# A lower bound from sets of anticommuting Pauli strings: one C–O σ bond and two unpaired electrons of triplet glycolic acid

Triplet glycolic acid (C₂H₄O₃, SMILES OCC(=O)O, with its heavy atoms numbered from the left). Bond lengths in Å: O1–C2 1.36. We keep 4 electrons in 4 atom-centred combinations of ROHF/6-31G orbitals of the triplet, and freeze the other 36. They are 1 = sp(O1→C2), 2 = sp(C2→O1), 3 = sp(C3), 4 = p(O4). Only the Coulomb integrals (pp|qq) are kept, and the mean field of the others is included in h. Off-diagonal elements of h that are smaller than 20 millihartree are dropped.

H = Σ h_pq E_pq + ½ Σ (pq|rs) (E_pq E_rs − δ_qr E_ps), where E_pq = a†_p↑ a_q↑ + a†_p↓ a_q↓. It is defined by these rounded integrals, in units of 10 millihartree, with h_pq = h_qp and (pq|rs) = (qp|rs) = (rs|pq). Any others are zero.
h11 = −185, h22 = −148, h33 = −120, h44 = −140, h12 = −51, h23 = 7, h24 = 3, h34 = 3
(11|11) = 104, (11|22) = 54, (11|33) = 20, (11|44) = 19, (22|22) = 78, (22|33) = 26, (22|44) = 24, (33|33) = 58, (33|44) = 36, (44|44) = 73

Proved bounds are rounded outwards, and the gaps between them come from the printed numbers. Means, estimates and other approximate numbers below are rounded one at a time, so a list of them can miss its exact total in the last digit, and one that shows as zero may just be small. The bounds and gains that are used to compare choices come from unrounded coefficients, so a proof with rounded ones can differ from them. Choices that are combined are tuned again together, so their gains do not simply add.

The aim is to bound the lowest energy E with two up and two down electrons from below, mainly by using which terms of H anticommute.

## Pauli strings

Give each spin orbital a qubit, and write a string as its 4 up qubits, a dot and its 4 down qubits. The Jordan–Wigner mapping turns an occupation into (1 − Z)/2, and a hop a†_p a_q + a†_q a_p into (XZ…ZX + YZ…ZY)/2, running from p to q. With fixed numbers of up and down electrons, exchanging X and Y in a half that has an even number of each, as all of ours do, leaves a string's mean unchanged, and so does exchanging the two halves, in a ground state that is even or odd under reversing all spins. So we may add up the coefficients of such equivalent strings, and later use whichever of them is convenient. Then E is the mean, in that ground state, of
−335.75 + 40 ZIII·IIII + 5 IZII·IIII + 9 IIZI·IIII + 24.5 IIIZ·IIII + 27 ZZII·IIII + 10 ZIZI·IIII + 9.5 ZIIZ·IIII + 26 ZIII·ZIII + 27 ZIII·IZII + 10 ZIII·IIZI + 9.5 ZIII·IIIZ + 13 IZZI·IIII + 12 IZIZ·IIII + 19.5 IZII·IZII + 13 IZII·IIZI + 12 IZII·IIIZ + 18 IIZZ·IIII + 14.5 IIZI·IIZI + 18 IIZI·IIIZ + 18.25 IIIZ·IIIZ − 102 XXII·IIII + 14 IXXI·IIII + 6 IXZX·IIII + 6 IIXX·IIII

Each string P has P² = 1, so 1 ± P = (1 ± P)²/2 is a square. Bounding every string by itself gives E ≥ −335.75 − 463.75 = −799.5.

## A trial state

H is small enough to diagonalize numerically, so we use the ground state and its energy to choose a short trial state, allowing up to nine configurations and 36 determinants in all. For an upper bound, mix these configurations, where |20↑↓⟩ means a†_1↑ a†_1↓ a†_3↑ a†_4↓ acting on the vacuum, and so on:
φ1 = |↑↓↑↓⟩ − |↑↓↓↑⟩ − |↓↑↑↓⟩ + |↓↑↓↑⟩
φ2 = |20↑↓⟩ − |20↓↑⟩
φ3 = |02↑↓⟩ − |02↓↑⟩
φ4 = |2↑0↓⟩ − |2↓0↑⟩
φ5 = |↑20↓⟩ − |↓20↑⟩
φ6 = |↑02↓⟩ − |↓02↑⟩
φ7 = |0↑2↓⟩ − |0↓2↑⟩
φ8 = |↑↓02⟩ − |↓↑02⟩
φ9 = |2002⟩
The determinant |↑↓↑↓⟩ has the energy −185 − 148 − 120 − 140 + 54 + 20 + 19 + 26 + 24 + 36 = −414. By the Slater–Condon rules, the lower triangle of ⟨φi|H + 414|φj⟩ is
φ1: 0
φ2: −204, 4
φ3: −204, 0, 144
φ4: 0, 14, 0, 60
φ5: −14, 0, 0, 102, 92
φ6: −14, 0, 0, 0, 0, 76
φ7: 0, 0, −14, 0, 0, −102, 184
φ8: 12, 0, 0, 0, −6, 0, 0, 28
φ9: 0, 6, 0, 6, 0, 0, 0, −102, 17
Take ψ = 45 φ1 + 50 φ2 + 28 φ3 − 4 φ4 + 4 φ5 + 3 φ6 + 2 φ7 − 7 φ8 − 9 φ9. Then ⟨ψ|H + 414|ψ⟩ = −1348103 and ⟨ψ|ψ⟩ = 14937, so E ≤ −414 − 1348103/14937 ≤ −504.25.

## Using the numbers of electrons

A term c P wastes |c| + c ⟨P⟩, which we work out, like the later slacks and sums of squares, from unrounded means. In ψ, the strings with only Z waste about 266.2, because they can't all take their best signs at once, and the others waste 29.1. But the numbers of electrons are fixed, so
M↑ = ZIII·IIII + IZII·IIII + IIZI·IIII + IIIZ·IIII
is zero. So we can add ½ (M B + B M) for any B, which is the product M B without the pairs of strings that anticommute. Each string in B adds its coefficient to all its products with a single Z, so it can reduce several of them at once. We can also subtract a product (1 ± P)(1 ± P′) of commuting strings, which is a square, and wastes little if one factor nearly vanishes in ψ. We let B have a constant, each single Z and each hop with a nonzero (pq|rr), and allow every product in which P and P′ are single Z, or are ZZ that share a Z. We expect good multiples to cancel the strings whose signs are wrong for ψ, and to leave large ones with the right sign, as the next step will need those. To find the multiples, we don't use ψ, but look ahead, and tune them for a high bound together with sets of anticommuting strings of any size, with a small penalty on the products. We keep those multiples throughout, though others may suit single strings or pairs better. With multiples that were tuned numerically, together with anticommuting sets, adding
M↑ (−24.5 − 4.25 ZIII·IIII − 7.25 IZII·IIII − 5.75 IIZI·IIII − 5.25 IIIZ·IIII − 4.25 IIII·ZIII − 7.25 IIII·IZII − 5.75 IIII·IIZI − 5.25 IIII·IIIZ)
and subtracting
6.25(1 + ZIII·IIII)(1 + IIII·ZIII) + 7.75(1 − IIZI·IIII)(1 − IIII·IIZI) + 15.5(1 + ZZII·IIII)(1 + ZIII·ZIII) + 0.5(1 − IZIZ·IIII)(1 − IZII·IIIZ) + 7(1 + IIZZ·IIII)(1 + IIZI·IIIZ)
leaves the constant −395.25 and these strings.

| string | coefficient | mean in ψ |
| --- | --- | --- |
| ZIII·IIII | 3 | −0.24 |
| IZII·IIII | −19.5 | 0.23 |
| IZII·IZII | 12.25 | −0.10 |
| IIZI·IIZI | 1 | −0.96 |
| IIIZ·IIIZ | 5.5 | −0.98 |
| XXII·IIII | −102 | 0.95 |
| IXXI·IIII | 14 | −0.08 |
| IXZX·IIII | 6 | 0.01 |
| IIXX·IIII | 6 | −0.14 |

The products waste about 2.8. Now the strings with only Z waste about 28.4 and the others 29.1, and bounding each by itself gives E ≥ −395.25 − 169.25 = −564.5.

## Pairs of anticommuting strings

Two strings anticommute when the number of places at which they have different letters, neither of them I, is odd. If all the strings in A = Σ c P anticommute with each other, their cross terms cancel and A² = Σ c². So for any r ≥ √(Σ c²), r + A ≥ (r + A)²/2r ≥ 0, and the whole set costs r in place of Σ |c|. We take r to be that root, rounded up. A small term x that joins a large term z then adds only about x²/2z. So we expect a string whose mean is small to do best with a partner that is large and already has the right sign. A large string can be divided among several sets, and it is best divided in proportion to the sizes of its partners.

Searching numerically through the 16 inequivalent pairs for the best bound, and then dropping any that add little, gives these.

| set | r | slack in ψ |
| --- | --- | --- |
| 3 ZIII·IIII − 5.6 XXII·IIII | 6.36 | 0.32 |
| −19.5 IZII·IIII − 36.3 XXII·IIII | 41.21 | 2.11 |
| 12.25 IZII·IZII − 22.8 XXII·IIII | 25.89 | 2.94 |
| −26.1 XXII·IIII + 14 IYYI·IIII | 29.62 | 3.72 |
| −11.2 XXII·IIII + 6 IYZY·IIII | 12.71 | 2.11 |
| 5.5 IIIZ·IIIZ + 6 IIXX·IIII | 8.14 | 1.90 |

That leaves, outside any set,
IIZI·IIZI
whose sizes add up to 1, with a slack of about 0.04 in ψ.
Hence E ≥ −395.25 − 6.36 − 41.21 − 25.89 − 29.62 − 12.71 − 8.14 − 1 = −520.18.

## Larger sets

The same square shows that the means of anticommuting strings obey the uncertainty relation Σ ⟨P⟩² ≤ 1. The bound above, with its best shares, would be reached if each string had the mean −c/r of its set, or ±1 outside any set. A larger set can help only if those means break the relation. Repeat the numerical search, with sets of any size. Its result includes three larger sets. The table has those, and for comparison one random set, cut to its three largest strings. The last column is what each would add alone to the pairs' bound (computed, not proved).

| source | strings | means that reach the bound | their sum of squares | the same sum in ψ | gain |
| --- | --- | --- | --- | --- | --- |
| the search | IZII·IIII, XXII·IIII, IYYI·IIII, IYZY·IIII | 0.47, 0.88, −0.47, −0.47 | 1.45 | 0.97 | 6.2 |
| the search | IZII·IZII, XXII·IIII, IYYI·IIII, IYZY·IIII | −0.47, 0.88, −0.47, −0.47 | 1.45 | 0.92 | 5.4 |
| the search | IIIZ·IIIZ, IXZX·IIII, IIXX·IIII | −0.68, −0.47, −0.74 | 1.22 | 0.97 | 0.9 |
| random | IIZI·IIZI, IXXI·IIII, IIYY·IIII | −1.00, −0.47, −0.74 | 1.77 | 0.96 | 0.5 |

In full, that search gives these sets.

| set | r | slack in ψ |
| --- | --- | --- |
| 3 ZIII·IIII − 8 XXII·IIII | 8.55 | 0.23 |
| −19.5 IZII·IIII − 57.7 XXII·IIII + 8.6 IYYI·IIII + 3.4 IYZY·IIII | 61.61 | 1.52 |
| 12.25 IZII·IZII − 36.3 XXII·IIII + 5.4 IYYI·IIII + 2.1 IYZY·IIII | 38.75 | 2.56 |
| 5.5 IIIZ·IIIZ + 0.5 IXZX·IIII + 6 IIXX·IIII | 8.16 | 1.93 |

That leaves, outside any set,
IIZI·IIZI
whose sizes add up to 1, with a slack of about 0.04 in ψ.
Hence E ≥ −395.25 − 8.55 − 61.61 − 38.75 − 8.16 − 1 = −513.32.

## Result

So −513.32 ≤ E ≤ −504.25 is proved for this Hamiltonian. The window is 9.07 wide (about 91 millihartree). Diagonalizing in floating point gives E ≈ −505.40, which isn't part of the proof.

# The same method for one C–O σ bond and two unpaired electrons of triplet glycolic acid with its O1–C2 bond stretched to 1.60 Å

Triplet glycolic acid (C₂H₄O₃, SMILES OCC(=O)O, with its heavy atoms numbered from the left), with its O1–C2 bond stretched from 1.36 to 1.60 Å. We keep 4 electrons in 4 atom-centred combinations of ROHF/6-31G orbitals of the triplet, and freeze the other 36. They are 1 = sp(O1→C2), 2 = sp(C2→O1), 3 = sp(C3), 4 = p(O4). Only the Coulomb integrals (pp|qq) are kept, and the mean field of the others is included in h. Off-diagonal elements of h that are smaller than 20 millihartree are dropped.

H = Σ h_pq E_pq + ½ Σ (pq|rs) (E_pq E_rs − δ_qr E_ps), where E_pq = a†_p↑ a_q↑ + a†_p↓ a_q↓. It is defined by these rounded integrals, in units of 10 millihartree, with h_pq = h_qp and (pq|rs) = (qp|rs) = (rs|pq). Any others are zero.
h11 = −161, h22 = −139, h33 = −119, h44 = −140, h12 = −31, h23 = 7, h24 = 3, h34 = 3
(11|11) = 93, (11|22) = 45, (11|33) = 19, (11|44) = 18, (22|22) = 73, (22|33) = 26, (22|44) = 23, (33|33) = 58, (33|44) = 36, (44|44) = 74

The aim is to bound the lowest energy E with two up and two down electrons from below, mainly by using which terms of H anticommute.

## Pauli strings

Give each spin orbital a qubit, and write a string as its 4 up qubits, a dot and its 4 down qubits. With fixed numbers of up and down electrons, exchanging X and Y in a half that has an even number of each, as all of ours do, leaves a string's mean unchanged, and so does exchanging the two halves, in a ground state that is even or odd under reversing all spins. So we may add up the coefficients of such equivalent strings, and later use whichever of them is convenient. Then E is the mean, in that ground state, of
−317.5 + 32.5 ZIII·IIII + 8.5 IZII·IIII + 9 IIZI·IIII + 26 IIIZ·IIII + 22.5 ZZII·IIII + 9.5 ZIZI·IIII + 9 ZIIZ·IIII + 23.25 ZIII·ZIII + 22.5 ZIII·IZII + 9.5 ZIII·IIZI + 9 ZIII·IIIZ + 13 IZZI·IIII + 11.5 IZIZ·IIII + 18.25 IZII·IZII + 13 IZII·IIZI + 11.5 IZII·IIIZ + 18 IIZZ·IIII + 14.5 IIZI·IIZI + 18 IIZI·IIIZ + 18.5 IIIZ·IIIZ − 62 XXII·IIII + 14 IXXI·IIII + 6 IXZX·IIII + 6 IIXX·IIII

Bounding every string by itself gives E ≥ −317.5 − 405.5 = −723.

## A trial state

H is small enough to diagonalize numerically, so we use the ground state and its energy to choose a short trial state, allowing up to nine configurations and 36 determinants in all. For an upper bound, mix these configurations, where |20↑↓⟩ means a†_1↑ a†_1↓ a†_3↑ a†_4↓ acting on the vacuum, and so on:
φ1 = |↑↓↑↓⟩ − |↑↓↓↑⟩ − |↓↑↑↓⟩ + |↓↑↓↑⟩
φ2 = |20↑↓⟩ − |20↓↑⟩
φ3 = |02↑↓⟩ − |02↓↑⟩
φ4 = |2↑0↓⟩ − |2↓0↑⟩
φ5 = |↑20↓⟩ − |↓20↑⟩
φ6 = |↑02↓⟩ − |↓02↑⟩
φ7 = |↑↓02⟩ − |↓↑02⟩
φ8 = |2002⟩
φ9 = |0202⟩
The determinant |↑↓↑↓⟩ has the energy −161 − 139 − 119 − 140 + 45 + 19 + 18 + 26 + 23 + 36 = −392. By the Slater–Condon rules, the lower triangle of ⟨φi|H + 392|φj⟩ is
φ1: 0
φ2: −124, 28
φ3: −124, 0, 124
φ4: 0, 14, 0, 66
φ5: −14, 0, 0, 62, 80
φ6: −14, 0, 0, 0, 0, 78
φ7: 12, 0, 0, 0, −6, 0, 26
φ8: 0, 6, 0, 6, 0, 0, −62, 29
φ9: 0, 0, 6, 0, 0, 0, −62, 0, 73
Take ψ = 20 φ1 + 20 φ2 + 11 φ3 − 2 φ4 + 2 φ5 + 2 φ6 − 7 φ7 − 7 φ8 − 4 φ9. Then ⟨ψ|H + 392|ψ⟩ = −141433 and ⟨ψ|ψ⟩ = 2829, so E ≤ −392 − 141433/2829 ≤ −441.99.

## Using the numbers of electrons

A term c P wastes |c| + c ⟨P⟩, which we work out, like the later slacks and sums of squares, from unrounded means. In ψ, the strings with only Z waste about 253.9, because they can't all take their best signs at once, and the others waste 27.1. But the numbers of electrons are fixed, so
M↑ = ZIII·IIII + IZII·IIII + IIZI·IIII + IIIZ·IIII
is zero. So we can add ½ (M B + B M) for any B, which is the product M B without the pairs of strings that anticommute. With multiples that were tuned numerically, together with anticommuting sets, adding
M↑ (−18.5 − 2.75 ZIII·IIII − 6.25 IZII·IIII − 6.75 IIZI·IIII − 6.25 IIIZ·IIII − 2.75 IIII·ZIII − 6.25 IIII·IZII − 6.75 IIII·IIZI − 6.25 IIII·IIIZ)
and subtracting
7(1 + ZIII·IIII)(1 + IIII·ZIII) + 4.75(1 − IIZI·IIII)(1 − IIII·IIZI) + 3.75(1 + IIIZ·IIII)(1 + IIII·IIIZ) + 13.5(1 + ZZII·IIII)(1 + ZIII·ZIII) + (1 − IZIZ·IIII)(1 − IZII·IIIZ) + 5(1 + IIZZ·IIII)(1 + IIZI·IIIZ)
leaves the constant −374.5 and these strings.

| string | coefficient | mean in ψ |
| --- | --- | --- |
| IZII·IIII | −10 | 0.21 |
| IZII·IZII | 12 | −0.21 |
| IIZI·IIZI | 3 | −0.87 |
| IIIZ·IIIZ | 2.5 | −0.88 |
| XXII·IIII | −62 | 0.93 |
| IXXI·IIII | 14 | −0.08 |
| IXZX·IIII | 6 | 0.02 |
| IIXX·IIII | 6 | −0.33 |

The products waste about 2.8. Now the strings with only Z waste about 18.1 and the others 27.1, and bounding each by itself gives E ≥ −374.5 − 115.5 = −490.

## Pairs of anticommuting strings

Searching numerically through the 15 inequivalent pairs for the best bound, and then dropping any that add little, gives these.

| set | r | slack in ψ |
| --- | --- | --- |
| −10 IZII·IIII − 14.8 XXII·IIII | 17.87 | 1.96 |
| 12 IZII·IZII − 17.7 XXII·IIII | 21.39 | 2.39 |
| −20.6 XXII·IIII + 14 IYYI·IIII | 24.91 | 4.48 |
| −8.9 XXII·IIII + 6 IYZY·IIII | 10.74 | 2.55 |
| 2.5 IIIZ·IIIZ + 2.7 IIXX·IIII | 3.68 | 0.58 |
| 3 IIZI·IIZI + 3.3 IIYY·IIII | 4.46 | 0.77 |

Hence E ≥ −374.5 − 17.87 − 21.39 − 24.91 − 10.74 − 3.68 − 4.46 = −457.55.

## Larger sets

Repeat the numerical search, with sets of any size. Its result includes four larger sets. The table has the three with the largest r, and for comparison one random set, cut to its three largest strings. The last column is what each would add alone to the pairs' bound (computed, not proved).

| source | strings | means that reach the bound | their sum of squares | the same sum in ψ | gain |
| --- | --- | --- | --- | --- | --- |
| the search | IZII·IZII, XXII·IIII, IYYI·IIII, IYZY·IIII | −0.56, 0.83, −0.56, −0.56 | 1.63 | 0.92 | 6.3 |
| the search | IZII·IIII, XXII·IIII, IYYI·IIII, IYZY·IIII | 0.56, 0.83, −0.56, −0.56 | 1.63 | 0.92 | 5.9 |
| the search | IIZI·IIZI, IXXI·IIII, IIYY·IIII | −0.68, −0.56, −0.74 | 1.31 | 0.87 | 0.8 |
| random | IIIZ·IIIZ, IXZX·IIII, IIXX·IIII | −0.68, −0.56, −0.74 | 1.31 | 0.89 | 0.6 |

In full, that search gives these sets.

| set | r | slack in ψ |
| --- | --- | --- |
| −10 IZII·IIII − 28.2 XXII·IIII + 6 IYYI·IIII + 2.6 IYZY·IIII | 30.63 | 1.75 |
| 12 IZII·IZII − 33.8 XXII·IIII + 7.1 IYYI·IIII + 3.1 IYZY·IIII | 36.7 | 2.12 |
| 2.5 IIIZ·IIIZ + 0.3 IXZX·IIII + 2.7 IIXX·IIII | 3.7 | 0.61 |
| 3 IIZI·IIZI + 0.9 IXXI·IIII + 3.3 IIYY·IIII | 4.55 | 0.79 |

Hence E ≥ −374.5 − 30.63 − 36.7 − 3.7 − 4.55 = −450.08.

## Result

So −450.08 ≤ E ≤ −441.99 is proved for this Hamiltonian. The window is 8.09 wide (about 81 millihartree). Diagonalizing in floating point gives E ≈ −442.71, which isn't part of the proof.

# The same method for one C–O σ bond and two unpaired electrons of triplet glycolic acid with its O1–C2 bond stretched to 2.40 Å

Triplet glycolic acid (C₂H₄O₃, SMILES OCC(=O)O, with its heavy atoms numbered from the left), with its O1–C2 bond stretched from 1.36 to 2.40 Å. We keep 4 electrons in 4 atom-centred combinations of ROHF/6-31G orbitals of the triplet, and freeze the other 36. They are 1 = p(O1→C2), 2 = sp(C2→O1), 3 = sp(C3), 4 = p(O4). Only the Coulomb integrals (pp|qq) are kept, and the mean field of the others is included in h. Off-diagonal elements of h that are smaller than 20 millihartree are dropped.

H = Σ h_pq E_pq + ½ Σ (pq|rs) (E_pq E_rs − δ_qr E_ps), where E_pq = a†_p↑ a_q↑ + a†_p↓ a_q↓. It is defined by these rounded integrals, in units of 10 millihartree, with h_pq = h_qp and (pq|rs) = (qp|rs) = (rs|pq). Any others are zero.
h11 = −123, h22 = −118, h33 = −115, h44 = −137, h12 = −10, h23 = 7, h24 = 2, h34 = 2
(11|11) = 74, (11|22) = 29, (11|33) = 16, (11|44) = 15, (22|22) = 63, (22|33) = 27, (22|44) = 23, (33|33) = 57, (33|44) = 36, (44|44) = 74

The aim is to bound the lowest energy E with two up and two down electrons from below, mainly by using which terms of H anticommute.

## Pauli strings

Give each spin orbital a qubit, and write a string as its 4 up qubits, a dot and its 4 down qubits. With fixed numbers of up and down electrons, exchanging X and Y in a half that has an even number of each, as all of ours do, leaves a string's mean unchanged, and so does exchanging the two halves, in a ground state that is even or odd under reversing all spins. So we may add up the coefficients of such equivalent strings, and later use whichever of them is convenient. Then E is the mean, in that ground state, of
−280 + 26 ZIII·IIII + 7.5 IZII·IIII + 7.5 IIZI·IIII + 26 IIIZ·IIII + 14.5 ZZII·IIII + 8 ZIZI·IIII + 7.5 ZIIZ·IIII + 18.5 ZIII·ZIII + 14.5 ZIII·IZII + 8 ZIII·IIZI + 7.5 ZIII·IIIZ + 13.5 IZZI·IIII + 11.5 IZIZ·IIII + 15.75 IZII·IZII + 13.5 IZII·IIZI + 11.5 IZII·IIIZ + 18 IIZZ·IIII + 14.25 IIZI·IIZI + 18 IIZI·IIIZ + 18.5 IIIZ·IIIZ − 20 XXII·IIII + 14 IXXI·IIII + 4 IXZX·IIII + 4 IIXX·IIII

Bounding every string by itself gives E ≥ −280 − 322 = −602.

## A trial state

H is small enough to diagonalize numerically, so we use the ground state and its energy to choose a short trial state, allowing up to nine configurations and 36 determinants in all. For an upper bound, mix these configurations, where |20↑↓⟩ means a†_1↑ a†_1↓ a†_3↑ a†_4↓ acting on the vacuum, and so on:
φ1 = |↑↓↑↓⟩ − |↑↓↓↑⟩ − |↓↑↑↓⟩ + |↓↑↓↑⟩
φ2 = |20↑↓⟩ − |20↓↑⟩
φ3 = |02↑↓⟩ − |02↓↑⟩
φ4 = |↑02↓⟩ − |↓02↑⟩
φ5 = |↑20↓⟩ − |↓20↑⟩
φ6 = |2↑0↓⟩ − |2↓0↑⟩
φ7 = |↑↓02⟩ − |↓↑02⟩
φ8 = |2002⟩
φ9 = |↑0↓2⟩ − |↓0↑2⟩
The determinant |↑↓↑↓⟩ has the energy −123 − 118 − 115 − 137 + 29 + 16 + 15 + 27 + 23 + 36 = −347. By the Slater–Condon rules, the lower triangle of ⟨φi|H + 347|φj⟩ is
φ1: 0
φ2: −40, 42
φ3: −40, 0, 116
φ4: −14, 0, 0, 66
φ5: −14, 0, 0, 0, 66
φ6: 0, 14, 0, 0, 20, 62
φ7: 8, 0, 0, 0, −4, 0, 22
φ8: 0, 4, 0, 0, 0, 4, −20, 35
φ9: −4, 0, 0, −4, 0, 0, 14, 0, 54
Take ψ = 20 φ1 + 13 φ2 + 6 φ3 + 3 φ4 + 4 φ5 − 3 φ6 − 5 φ7 − 3 φ8 + 2 φ9. Then ⟨ψ|H + 347|ψ⟩ = −24257 and ⟨ψ|ψ⟩ = 2145, so E ≤ −347 − 24257/2145 ≤ −358.30.

## Using the numbers of electrons

A term c P wastes |c| + c ⟨P⟩, which we work out, like the later slacks and sums of squares, from unrounded means. In ψ, the strings with only Z waste about 219.8, because they can't all take their best signs at once, and the others waste 23.9. But the numbers of electrons are fixed, so
M↑ = ZIII·IIII + IZII·IIII + IIZI·IIII + IIIZ·IIII
is zero. So we can add ½ (M B + B M) for any B, which is the product M B without the pairs of strings that anticommute. With multiples that were tuned numerically, together with anticommuting sets, adding
M↑ (−7.5 − 0.75 ZIII·IIII − 5 IZII·IIII − 8.5 IIZI·IIII − 6.75 IIIZ·IIII − 0.75 IIII·ZIII − 5 IIII·IZII − 8.5 IIII·IIZI − 6.75 IIII·IIIZ)
and subtracting
9.25(1 + ZIII·IIII)(1 + IIII·ZIII) + 9.25(1 + IIIZ·IIII)(1 + IIII·IIIZ) + 8.5(1 + ZZII·IIII)(1 + ZIII·ZIII) + 0.25(1 + ZZII·IIII)(1 + ZIII·IZII) + (1 − ZIZI·IIII)(1 − ZIII·IIZI) + 0.5(1 − IZIZ·IIII)(1 − IZII·IIIZ) + 0.75(1 + IIZZ·IIII)(1 + IIZI·IIZI) + 2(1 + IIZZ·IIII)(1 + IIZI·IIIZ)
leaves the constant −332.5 and these strings.

| string | coefficient | mean in ψ |
| --- | --- | --- |
| ZIZI·IIII | −0.25 | −0.02 |
| ZIII·IIZI | −0.25 | −0.01 |
| IZIZ·IIII | 0.25 | −0.02 |
| IZII·IZII | 10.5 | −0.56 |
| IZII·IIIZ | 0.25 | 0.00 |
| IIZI·IIZI | 4 | −0.88 |
| XXII·IIII | −20 | 0.73 |
| IXXI·IIII | 14 | −0.18 |
| IXZX·IIII | 4 | −0.01 |
| IIXX·IIII | 4 | −0.23 |

The products waste about 1.6. Now the strings with only Z waste about 6.1 and the others 23.9, and bounding each by itself gives E ≥ −332.5 − 57.5 = −390.

## Pairs of anticommuting strings

Searching numerically through the 23 inequivalent pairs for the best bound, and then dropping any that add little, gives these.

| set | r | slack in ψ |
| --- | --- | --- |
| 10.5 IZII·IZII − 10.3 XXII·IIII | 14.71 | 1.32 |
| −9.7 XXII·IIII + 9.9 IYYI·IIII | 13.87 | 5.01 |
| 4.1 IYYI·IIII + 4 IYZY·IIII | 5.73 | 4.97 |
| 4 IIZI·IIZI + 4 IIYY·IIII | 5.66 | 1.22 |

That leaves, outside any set,
−0.25 ZIZI·IIII − 0.25 ZIII·IIZI + 0.25 IZIZ·IIII + 0.25 IZII·IIIZ
whose sizes add up to 1, with a slack of about 1.00 in ψ.
Hence E ≥ −332.5 − 14.71 − 13.87 − 5.73 − 5.66 − 1 = −373.47.

## Larger sets

Repeat the numerical search, with sets of any size. Its result includes three larger sets. The table has those, and for comparison four random sets, cut to their three largest strings. The last column is what each would add alone to the pairs' bound (computed, not proved).

| source | strings | means that reach the bound | their sum of squares | the same sum in ψ | gain |
| --- | --- | --- | --- | --- | --- |
| the search | IZII·IZII, XXII·IIII, IYYI·IIII, IYZY·IIII | −0.71, 0.70, −0.71, −0.70 | 2.00 | 0.88 | 7.4 |
| the search | IIZI·IIZI, IXXI·IIII, IIYY·IIII | −0.71, −0.71, −0.71 | 1.51 | 0.86 | 1.5 |
| the search | IZIZ·IIII, XXII·IIII, IYYI·IIII | −1.00, 0.70, −0.71 | 2.00 | 0.57 | 0.2 |
| random | ZIZI·IIII, IXXI·IIII, IIYY·IIII | 1.00, −0.71, −0.71 | 2.01 | 0.08 | 0.2 |
| random | IZIZ·IIII, IXXI·IIII, IIYY·IIII | −1.00, −0.71, −0.71 | 2.01 | 0.08 | 0.2 |
| random | IZII·IIIZ, IIII·IXZX, IIII·IIXX | −1.00, −0.70, −0.71 | 1.99 | 0.05 | 0.2 |
| random | XXII·IIII, IYYI·IIII, IYZY·IIII | 0.70, −0.71, −0.70 | 1.49 | 0.57 | 2.2 |

In full, that search gives these sets.

| set | r | slack in ψ |
| --- | --- | --- |
| −0.25 ZIII·IIZI − 0.3 XXII·IIII | 0.4 | 0.18 |
| 0.25 IZIZ·IIII − 0.4 XXII·IIII + 0.2 IYYI·IIII | 0.52 | 0.19 |
| 10.5 IZII·IZII − 19.3 XXII·IIII + 11 IYYI·IIII + 4 IYZY·IIII | 24.9 | 2.93 |
| 4 IIZI·IIZI + 2.8 IXXI·IIII + 4 IIYY·IIII | 6.32 | 1.39 |

That leaves, outside any set,
−0.25 ZIZI·IIII + 0.25 IZII·IIIZ
whose sizes add up to 0.5, with a slack of about 0.50 in ψ.
Hence E ≥ −332.5 − 0.4 − 0.52 − 24.9 − 6.32 − 0.5 = −365.14.

## Result

So −365.14 ≤ E ≤ −358.30 is proved for this Hamiltonian. The window is 6.84 wide (about 68 millihartree). Diagonalizing in floating point gives E ≈ −359.03, which isn't part of the proof.